Bounds on two electrons on six charges 5/4 (triangular prism, R = 1.5 bohr) carried over from other molecules

Two electrons move in the continuum around fixed point charges: a right triangular prism with every edge R has X(1), X(2) and X(3) at its base, and X(4), X(5) and X(6) above them in that order, where R = 1.5. In atomic units Ĥ = h₁ + h₂ + 1/r₁₂, with h = −∇²/2 − (5/4)/r_X(1) − (5/4)/r_X(2) − (5/4)/r_X(3) − (5/4)/r_X(4) − (5/4)/r_X(5) − (5/4)/r_X(6). Energies omit the Coulomb energy among the centres, 9·(25/16)/1.5 + 6·(25/16)/2.1213 ≈ 13.794. The point group is D3h, with X(1) at (0.87, 0, −0.75) and the others placed by symmetry. How well do certified results for other charges and sizes bound the energy E of its lowest singlet and triplet, with no new integral?

Bounds are rounded outwards (lower ones down, upper ones up), with L/κ and its weighted sum rounded down and the cost of missing charge up. Percentages come from the printed numbers.

Let another molecule have the certified lower bound L, and fit on some of these centres when enlarged κ times. Scaling gives κT − ΣZ/r + 1/r₁₂ ≥ L/κ with its charges Z, where T is the kinetic energy. Averaging over equivalent placings shares those charges out. From a library of solved molecules of comparable charge and size, a linear program picks some, with weights w that use no more repulsion than Ĥ has (Σw ≤ 1), and leave a share t = 1 − Σwκ ≥ 0 of T. If charges totalling z are missing once w is rounded down, they and tT are bounded like a hydrogenic atom, which costs z²/t for singlets and 5z²/(8t) for triplets. Then E is at least Σ wL/κ less that cost. Each row names a molecule, its charges and the centres that it is put on, and κ is the first two centres' distance here over that in the molecule (rounded up if irrational).

singlets of diatomics | L | κ | Z at X(1) | L/κ | w
Li₂⁴⁺ (3, 3) on X(1), X(5) | −10.670 | 2.12132/3 ≈ 0.70711 | 1 | −15.090 | 0.428
C₂¹⁰⁺ (6, 6) on X(1), X(5) | −44.857 | 2.12132/1.25 ≈ 1.69706 | 2 | −26.433 | 0.41
weighted sum |  | 0.99843768 | 1.248 | −17.2961 | 0.838

With z = 6·0.002 and t = 0.00156232, E ≥ −17.2961 − 0.0922 = −17.3883.

singlets of up to four centres | L | κ | Z at X(1) | L/κ | w
He₄⁶⁺ (2, 2, 2, 2) on X(1), X(2), X(5), X(4) | −13.588 | 1.5/1.25 = 1.2 | 4/3 | −11.324 | 0.659
He₄⁶⁺ (2, 2, 2, 2) on X(1), X(2), X(5), X(4) | −9.692 | 1.5/2 = 0.75 | 4/3 | −12.923 | 0.277
weighted sum |  | 0.99855 | 1.248 | −11.0422 | 0.936

With z = 6·0.002 and t = 0.00145, E ≥ −11.0422 − 0.0994 = −11.1416.

singlets of up to six centres | L | κ | Z at X(1) | L/κ | w
H₆⁴⁺ (1, 1, 1, 1, 1, 1) on X(1), X(2), X(3), X(4), X(5), X(6) | −8.343 | 1.5/1.25 = 1.2 | 1 | −6.953 | 11/36
H₆⁴⁺ (1, 1, 1, 1, 1, 1) on X(1), X(2), X(3), X(4), X(5), X(6) | −5.795 | 1.5/2 = 0.75 | 1 | −7.727 | 4/9
He₆¹⁰⁺ (2, 2, 2, 2, 2, 2) on X(1), X(2), X(3), X(4), X(5), X(6) | −20.279 | 1.5/1.25 = 1.2 | 2 | −16.900 | 0.25
weighted sum |  | 1 | 1.25 | −9.7838 | 1

No charge is missing, so E ≥ −9.7838. From above, the library's best singlet trial function for this shape, that of H₆⁴⁺ (1, 1, 1, 1, 1, 1) on X(1), X(2), X(3), X(4), X(5), X(6), with κ = 0.75, has T ≤ 1.163, 1/r₁₂ ≤ 0.545 and Σ1/r ≥ 1.250 at X(1)/X(2)/X(3)/X(4)/X(5)/X(6), so E ≤ 1.163/0.75² + (0.545 − 7.5·1.250)/0.75 ≤ −9.705.

triplets of diatomics | L | κ | Z at X(1) | L/κ | w
Li₂⁴⁺ (3, 3) on X(1), X(5) | −10.670 | 2.12132/3 ≈ 0.70711 | 1 | −15.090 | 0.428
C₂¹⁰⁺ (6, 6) on X(1), X(5) | −44.837 | 2.12132/1.25 ≈ 1.69706 | 2 | −26.421 | 0.41
weighted sum |  | 0.99843768 | 1.248 | −17.2912 | 0.838

With z = 6·0.002 and t = 0.00156232, E ≥ −17.2912 − 0.0577 = −17.3489.

triplets of up to four centres | L | κ | Z at X(1) | L/κ | w
He₄⁶⁺ (2, 2, 2, 2) on X(1), X(2), X(5), X(4) | −12.495 | 1.5/1.25 = 1.2 | 4/3 | −10.413 | 0.659
He₄⁶⁺ (2, 2, 2, 2) on X(1), X(2), X(5), X(4) | −9.382 | 1.5/2 = 0.75 | 4/3 | −12.510 | 0.277
weighted sum |  | 0.99855 | 1.248 | −10.3275 | 0.936

With z = 6·0.002 and t = 0.00145, E ≥ −10.3275 − 0.0621 = −10.3896.

triplets of up to six centres | L | κ | Z at X(1) | L/κ | w
H₆⁴⁺ (1, 1, 1, 1, 1, 1) on X(1), X(2), X(3), X(4), X(5), X(6) | −7.346 | 1.5/1.25 = 1.2 | 1 | −6.122 | 11/36
H₆⁴⁺ (1, 1, 1, 1, 1, 1) on X(1), X(2), X(3), X(4), X(5), X(6) | −5.376 | 1.5/2 = 0.75 | 1 | −7.168 | 4/9
He₆¹⁰⁺ (2, 2, 2, 2, 2, 2) on X(1), X(2), X(3), X(4), X(5), X(6) | −19.023 | 1.5/1.25 = 1.2 | 2 | −15.853 | 0.25
weighted sum |  | 1 | 1.25 | −9.0197 | 1

No charge is missing, so E ≥ −9.0197. From above, the library's best triplet trial function for this shape, that of H₆⁴⁺ (1, 1, 1, 1, 1, 1) on X(1), X(2), X(3), X(4), X(5), X(6), with κ = 0.75, has T ≤ 1.597, 1/r₁₂ ≤ 0.417 and Σ1/r ≥ 1.231 at X(1)/X(2)/X(3)/X(4)/X(5)/X(6), so E ≤ 1.597/0.75² + (0.417 − 7.5·1.231)/0.75 ≤ −8.914.

Solving this system directly shows the losses. In brackets is each bound's distance from the direct upper bound, relative to the ionization energy (the ion's ground energy, from a separate trial function, less this level's upper bound: −5.261 + 9.715 = 4.454 for ¹A₁′, −5.261 + 8.924 = 3.663 for ³A₂″):

spin | direct enclosure | direct, without electron repulsion | carried lower bounds | carried upper bound
singlet | [−9.71591287, −9.71590609] | −10.524 (18%) | −17.3883 (172%), −11.1416 (32%), −9.7838 (1.5%) | −9.705 (0.24%)
triplet | [−8.92438811, −8.92437906] | −9.496 (16%) | −17.3489 (230%), −10.3896 (40%), −9.0197 (2.6%) | −8.914 (0.28%)

The carried bounds alone put the triplet at least 0.6853 above the singlet.